Ground-space overlaps and the gap of a qutrit chain with a matrix-product ground state

On an infinite chain with the states |0⟩, |1⟩, |2⟩, Ω has amplitudes ⋯A(s₁)A(s₂)⋯, where
A(0) = [[2,2], [1,1]]
A(1) = [[1,1], [1,−2]]
A(2) = [[1,−2], [0,−2]]
In H = Σhᵢ, each h projects 2 adjacent sites on the kernel of their density matrix in Ω. Bound the bulk gap Δ.

All bounds are rounded outwards (lower ones down, upper ones up). Percentages come from the printed bounds.

The entries of A(s₁)A(s₂) give the 2-site states that occur in Ω:
(1,1): 6|00⟩ + 4|01⟩ + 2|02⟩ + 3|10⟩ + 2|11⟩ + |12⟩ − |21⟩ + |22⟩
(1,2): 6|00⟩ − 2|01⟩ − 8|02⟩ + 3|10⟩ − |11⟩ − 4|12⟩ + 5|21⟩ + 2|22⟩
(2,1): 3|00⟩ + 2|01⟩ + |02⟩ − |11⟩ + |12⟩ − 2|20⟩ − 2|21⟩
(2,2): 3|00⟩ − |01⟩ − 4|02⟩ + 5|11⟩ + 2|12⟩ − 2|20⟩ + 4|21⟩ + 4|22⟩
They span 4 of 9 dimensions. Products of length 2 span all 2×2 matrices and 3 sites have exactly 4 zero-energy states. So on any longer stretch those differ only by their end indices, and Ω is the infinite chain's only one.

Lower bounds. Let εₘ be the least nonzero level of m consecutive terms with open ends. Terms more than 1 apart commute, so their products are ≥ 0, and ‖h‖ ≤ 1. Squaring the block and adding its translates, as Knabe did, then gives Δ ≥ (mεₘ − 1)/(m − 1), which no length below makes positive. A semidefinite program also finds a γ for which H² − γH splits into positive m-term pieces and positive distant products, so Δ ≥ γ.
m | largest matrix | εₘ ≥ | unknowns in the program | γ | seconds
2 | 27 | 0.0503 | 15 | fails (≈ −0.53) | 0.01
3 | 81 | 0.0612 | 276 | 0.0482 | 0.09
4 | 243 | 0.0603 | 3003 | 0.0615 | 9
5 | 729 | 0.0625 | – | not run | 0.4

The transfer map E(X) = ΣA(s)XA(s)ᵀ is [[6,3,3,9], [3,−2,3,4], [3,3,−2,4], [2,−1,−1,9]] on X₁₁,X₁₂,X₂₁,X₂₂. From (x + 5)(x − 12)(x² − 4x − 7) = 0 its top eigenvalue is λ = 12, with left eigenvector L = diag(1, 3) and right R = [[41,17], [17,16]]. The next in modulus is 5.32, so the correlation length is 1.23.

Inner products of n-site ground states are entries of Eⁿ:
E²: [[72,12,12,159], [29,18,−7,67], [29,−7,18,67], [24,−4,−4,91]]
E³: [[822,69,69,2175], [341,−37,88,908], [341,88,−37,908], [302,−23,−23,1003]]
E⁴: [[9696,360,360,27525], [4015,453,−172,11445], [4015,−172,453,11445], [3680,−120,−120,11561]]
They fix δ = ‖G_XY G_YZ − G_XYZ‖, where G projects on the zero-energy states of adjacent stretches X, Y, Z. Following Fannes, Nachtergaele and Werner, cover the chain by blocks XY of m terms, s = |X| = |Z| sites apart. Each is at least εₘ(1 − G), and those projectors add up to an operator with gap at least 1 − 2δ. Averaging over the s placements gives Δ ≥ (s/m)εₘ(1 − 2δ):
2+1+2 sites: δ ≤ 0.889, no bound
2+2+2 sites: δ ≤ 0.223, Δ ≥ (2/3)·0.0612·0.554 ≥ 0.0226
3+2+3 sites: δ ≤ 0.215, Δ ≥ (3/4)·0.0603·0.57 ≥ 0.0257
3+3+3 sites: δ ≤ 0.171, Δ ≥ (3/5)·0.0625·0.658 ≥ 0.0246
Nachtergaele's martingale method instead sorts an excitation by the leftmost site Z at which it leaves the ground space. If YZ has n sites and m terms, X is infinite and δ√n < 1, then Δ ≥ εₘ(1 − δ√n)²/m:
∞+2+1 sites: δ ≤ 0.198, δ√3 ≤ 0.343, Δ ≥ 0.0503·0.657²/2 ≥ 0.0108
∞+3+1 sites: δ ≤ 0.168, δ√4 ≤ 0.336, Δ ≥ 0.0612·0.664²/3 ≥ 0.00899
∞+4+1 sites: δ ≤ 0.04, δ√5 ≤ 0.09, Δ ≥ 0.0603·0.91²/4 ≥ 0.0124
∞+5+1 sites: δ ≤ 0.032, δ√6 ≤ 0.079, Δ ≥ 0.0625·0.921²/5 ≥ 0.0106

One site has density matrix [[637,158,−214], [158,202,82], [−214,82,229]]/1068. A single mode Σₓe^(ikx)(Oₓ − ⟨O⟩)Ω is orthogonal to Ω, so Δ is at most its energy f/S, where f and S are the Fourier sums over all x of ⟨O₀†HOₓ⟩ and of the connected Cₓ = ⟨O₀†Oₓ⟩. Cₓ and S come from unrounded values:
O | ⟨O⟩ | C₀, C₁, C₂ | f | k | S | Δ ≤
|0⟩⟨0| | 0.596 | 0.241, 0.0916, 0.0336 | 0.1907 + 0.005408 cos k | 0 | 0.5470 | 0.359
|0⟩⟨1| | 79/534 | 0.167, 0.0170, 0.0322 | 0.1067 − 0.01020 cos k | 0 | 0.2854 | 0.339
|0⟩⟨2| | −107/534 | 0.174, −0.00551, 0.0211 | 0.1112 + 0.01755 cos k | π | 0.2594 | 0.362
|1⟩⟨0| | 79/534 | 0.575, 0.0170, 0.0322 | 0.6412 − 0.04513 cos k | 0 | 0.6927 | 0.861
|1⟩⟨1| | 101/534 | 0.153, 0.0364, 0.00387 | 0.149 − 0.0158 cos k | 0 | 0.244 | 0.546
|1⟩⟨2| | 41/534 | 0.209, −0.0114, 0.0247 | 0.1643 − 0.004572 cos k | π | 0.2961 | 0.571
|2⟩⟨0| | −107/534 | 0.556, −0.00551, 0.0211 | 0.506 + 0.0337 cos k | π | 0.641 | 0.737
|2⟩⟨1| | 41/534 | 0.183, −0.0114, 0.0247 | 0.199 + 0.00369 cos k | π | 0.271 | 0.721
|2⟩⟨2| | 0.214 | 0.168, 0.0274, 0.0114 | 0.2214 − 0.009698 cos k | 0 | 0.2647 | 0.800
Optimizing a plane wave of one tensor that replaces the A's on 1, 2, 3, 4, 5 sites (8, 24, 72, 216, 648 parameters, 2 s) gives Δ ≤ 0.0719, 0.0687, 0.0676, 0.0674, 0.0673 at k = 0.

So 0.0615 ≤ Δ ≤ 0.0673, a width of 8.6% of the upper bound. Overlapping blocks reach 38% of the upper bound, and the martingale method 18%.